The anatomy of a DQG certificate for NF₂⁺, (14e, 10o)

The model geometry is C2v, with these bond lengths in Å: each N–F 1.23. Angle: F1–N–F2 108°. H is the Coulomb Hamiltonian of 14 electrons in the 10 natural orbitals of a ¹A₁ CASSCF/cc-pVTZ solution, with 5 inner orbitals (3 a₁, 2 b₂) kept full. This finite model is defined by its integrals in double precision, and its lower bounds say nothing about the continuum.

Orbitals (C2v labels; main atomic weights):
1 (a₁): in-plane π(N–F); F 2p 80%, N 2p 10%
2 (b₂): nonbonding; F 2p 94%
3 (a₁): σ(N–F); N 2s 64%, F 2p 30%
4 (b₁): π(N–F); F 2p 69%, N 2p 30%
5 (a₁): σ(N–F); F 2p 51%, N 2p 47%
6 (b₂): σ(N–F); F 2p 70%, N 2p 27%
7 (a₂): nonbonding π; F 2p 99%
8 (b₁): π*(N–F); N 2p 67%, F 2p 29%
9 (a₁): σ*(N–F); N 2p 34%, F 2p 33%
10 (b₂): σ*(N–F); N 2p 58%, F 2p 28%

The determinant Φ with occupations |2222222000⟩ lies at −252.8213 hartree. E is H's lowest singlet eigenvalue, in millihartree (mEh) from there, and −E will be called the correlation energy. Which spin and symmetry blocks of the D, Q and G conditions carry the lower bound, and which squares hold its slack?

Energy bounds are rounded outwards (lower ones down, upper ones up). The gaps and percentages that follow come from the printed numbers, except the channels' shares in Φ and Ψ, which are rounded to add up to 100%.

⟨H⟩ is linear in the one- and two-electron density matrices (the moments), so its minimum under conditions that every state obeys is a lower bound, here certified in interval arithmetic. The minimizing moments are called the optimum. With annihilators a, occupations n = a†a and their total N, ⟨B†B⟩ ≥ 0 for any linear combination B of monomials aa (D), a†a† (Q) or a†a (G). The moments are spin-invariant, and obey the sum rules ⟨X(N − 14)⟩ = ⟨XS_z⟩ = 0 for X = 1 or a†a. So the 14 electrons form 28 singlet and 63 triplet pairs, and the 6 holes 6 and 9. The singlet operators are P(p,q) = (a_p↑a_q↓ + a_q↑a_p↓)/√2, P(p,p) = a_p↑a_p↓ and C(p,q) = (a†_p↑a_q↑ + a†_p↓a_q↓)/√2, and the triplets are represented by R(p,q) = a_p↑a_q↑ and M(p,q) = a†_p↑a_q↓. Each condition thus splits into a singlet and a triplet channel, which are matrices with a row for each operator.

Full CI (1,294 ¹A₁ functions) gives a state Ψ with the leading weights |2222222000⟩ 0.921, |2222211110⟩ 0.0093, |2222220200⟩ 0.0079, |2222121101⟩ 0.0070, |2222112011⟩ 0.0068, |2221212101⟩ 0.0067 and occupations 1.997, 1.994, 1.988, 1.970, 1.964, 1.962, 1.961, 0.077, 0.046, 0.042. Ψ proves E ≤ −170.65 and is numerically exact, so a lower bound's gap to that is its own slack. DQG gives E ≥ −186.25 in 0.3 s, a gap of 15.60 mEh, or 9.1% of the correlation energy.

The multipliers found write H − L = Σ w B†B, with L the bound and w ≥ 0 in mEh, up to the sum rules and the spin average. So in Φ the squares add up to −L = 186.25 mEh. These are the largest, with the leading terms of each normalized B (all such details are uncertified).
block | terms of B that annihilate Φ | its other terms | w | ⟨B†B⟩ in Φ | product
G singlet A₁ | 0.53 C(6,10) − 0.52 C(5,9) − 0.39 C(4,8) + … | 0.15 C(3,3) − 0.13 C(8,4) − 0.11 C(7,7) + 0.10 C(10,6) − 0.10 C(9,5) + … | 1651 | 0.041 | 67.7
G singlet B₂ | 0.49 C(6,9) − 0.39 C(5,10) + 0.34 C(7,8) + … | 0.12 C(8,7) + 0.09 C(9,6) − 0.07 C(10,5) − 0.03 C(9,2) + 0.03 C(10,1) + … | 2015 | 0.030 | 60.5
Q singlet A₁ | 0.76 P†(3,3) + 0.52 P†(1,3) + 0.24 P†(3,5) + … | 0.08 P†(8,8) + 0.07 P†(10,10) + 0.02 P†(9,9) | 994 | 0.011 | 10.9
G triplet A₁ | 0.48 M(5,9) − 0.46 M(6,10) − 0.46 M(3,9) + … | −0.07 M(9,5) + 0.07 M(10,6) − 0.06 M(8,4) + 0.04 M(9,3) + … | 548 | 0.014 | 7.67
That is 79% of the sum.

In Ψ they add up to the gap, and the bound would be exact if every B annihilated Ψ. These are the largest there.
block | terms of B that annihilate Φ | its other terms | w | ⟨B†B⟩ in Ψ | product
G singlet B₂ | 0.49 C(6,9) − 0.39 C(5,10) + 0.34 C(7,8) + … | 0.12 C(8,7) + 0.09 C(9,6) − 0.07 C(10,5) − 0.03 C(9,2) + 0.03 C(10,1) + … | 2015 | 0.0010 | 2.02
G singlet A₁ | 0.53 C(6,10) − 0.52 C(5,9) − 0.39 C(4,8) + … | 0.15 C(3,3) − 0.13 C(8,4) − 0.11 C(7,7) + 0.10 C(10,6) − 0.10 C(9,5) + … | 1651 | 0.00087 | 1.44
G singlet A₁ | 0.48 C(5,9) + 0.37 C(2,6) + 0.32 C(6,10) + … | 0.07 C(3,3) − 0.06 C(5,5) + 0.04 C(1,1) − 0.03 C(4,4) − 0.02 C(9,3) + … | 383 | 0.0020 | 0.766
G singlet B₂ | 0.56 C(2,5) + 0.48 C(9,10) + 0.30 C(3,6) + … | 0.02 C(8,7) + 0.01 C(9,6) + … | 323 | 0.0023 | 0.743
That is 32% of the sum.

Each channel's share of those two sums, over all its squares before rounding, and the bound without it:
channel | rows | in Φ | in Ψ | E ≥ without it | factor on the gap
D singlet | 55 | 2% | 3% | −188.17 | ×1.12
D triplet | 45 | < 1% | < 1% | −186.25 | ×1.00
Q singlet | 55 | 16% | 16% | −221.0 | ×3.23
Q triplet | 45 | 2% | 17% | −201.3 | ×1.96
G singlet | 100 | 72% | 51% | −742 | ×36.6
G triplet | 100 | 8% | 13% | −195.1 | ×1.57

Without the G singlet, the optimum violates G, for example on orbitals 7 [nonbonding π], 8 [π*(N–F)] and 9, 10 [σ*(N–F)]. Take B₁ = a†₈↓a₇↓, B₂ = a†₇↑a₈↑ and B₃ = a†₁₀↑a₉↑.
rounded mean of | Ψ | optimum
B₁†B₁ = n₇↓(1−n₈↓) = n₇↓ − n₇↓n₈↓ | 0.961 | 0.775
B₂†B₂ = (1−n₇↑)n₈↑ = n₈↑ − n₇↑n₈↑ | 0.019 | 0.099
B₃†B₃ = n₉↑(1−n₁₀↑) = n₉↑ − n₉↑n₁₀↑ | 0.022 | 0.017
B₁†B₂ = a†₇↓a₈↓a†₇↑a₈↑ = a†₇↑a†₇↓a₈↓a₈↑ | −0.087 | −0.262
B₁†B₃ = a†₇↓a₈↓a†₁₀↑a₉↑ = a†₇↓a†₁₀↑a₉↑a₈↓ | −0.001 | 0.040
B₂†B₃ = a†₈↑a₇↑a†₁₀↑a₉↑ = a†₈↑a†₁₀↑a₉↑a₇↑ | −0.001 | 0.047
For B = B₁ + 2B₂ − 2B₃, the last column gives ⟨B†B⟩ = 0.775 + 4×0.099 + 4×0.017 − 4×0.262 − 4×0.040 − 8×0.047 = −0.345, against 0.789 in Ψ.

Without the Q singlet, the optimum violates Q, for example on orbitals 7 [nonbonding π] and 8 [π*(N–F)]. Take B₁ = a†₈↑a†₈↓ and B₂ = a†₇↑a†₇↓.
rounded mean of | Ψ | optimum
B₁†B₁ = (1−n₈↑)(1−n₈↓) = 1 − n₈↑ − n₈↓ + n₈↑n₈↓ | 0.944 | 0.903
B₂†B₂ = (1−n₇↑)(1−n₇↓) = 1 − n₇↑ − n₇↓ + n₇↑n₇↓ | 0.009 | 0.004
B₁†B₂ = a₈↓a₈↑a†₇↑a†₇↓ = a†₇↑a†₇↓a₈↓a₈↑ | −0.087 | −0.138
In the last column the cross term's size exceeds the Cauchy–Schwarz limit √(0.903×0.004) = 0.060. For B = B₁ + 5B₂, ⟨B†B⟩ = 0.903 + 25×0.004 − 10×0.138 = −0.377, against 0.299 in Ψ.

Without the Q triplet, the optimum violates Q, for example on orbitals 4 [π(N–F)] and 8 [π*(N–F)]. For B = a†₄↑a†₈↑, B†B = (1−n₄↑)(1−n₈↑) = 1 − n₄↑ − n₈↑ + n₄↑n₈↑ has the mean 0.001 in Ψ, but −0.006 in that optimum.

Without the G triplet, the optimum violates G, for example on orbital 3 [σ(N–F)]. For B = a†₃↑a₃↓, B†B = (1−n₃↑)n₃↓ = n₃↓ − n₃↑n₃↓ has the mean 0.002 in Ψ, but −0.003 in that optimum.

Without the D singlet, the optimum violates D, for example on orbitals 5, 6 [σ(N–F)] and 10 [σ*(N–F)]. Take B₁ = a₅↓a₅↑, B₂ = a₆↓a₆↑ and B₃ = a₁₀↓a₁₀↑.
rounded mean of | Ψ | optimum
B₁†B₁ = n₅↑n₅↓ | 0.9693 | 0.9684
B₂†B₂ = n₆↑n₆↓ | 0.9670 | 0.9680
B₃†B₃ = n₁₀↑n₁₀↓ | 0.0071 | 0.0089
B₁†B₂ = a†₅↑a†₅↓a₆↓a₆↑ | 0.0047 | 0.0089
B₁†B₃ = a†₅↑a†₅↓a₁₀↓a₁₀↑ | −0.0394 | −0.0547
B₂†B₃ = a†₆↑a†₆↓a₁₀↓a₁₀↑ | −0.0497 | −0.0781
For B = 2B₁ + 3B₂ + 33B₃, the last column gives ⟨B†B⟩ = 4×0.9684 + 9×0.9680 + 1089×0.0089 + 12×0.0089 − 132×0.0547 − 198×0.0781 = −0.2997, against 5.3271 in Ψ.

Dropping a single symmetry block of G gives these lower bounds, and factors on the gap.
symmetry | rows | singlet | triplet
A₁ | 30 | −537 (×23.5) | −192.4 (×1.39)
A₂ | 20 | −189.15 (×1.19) | −186.41 (×1.01)
B₁ | 22 | −190.8 (×1.29) | −186.50 (×1.02)
B₂ | 28 | −609 (×28.1) | −188.76 (×1.16)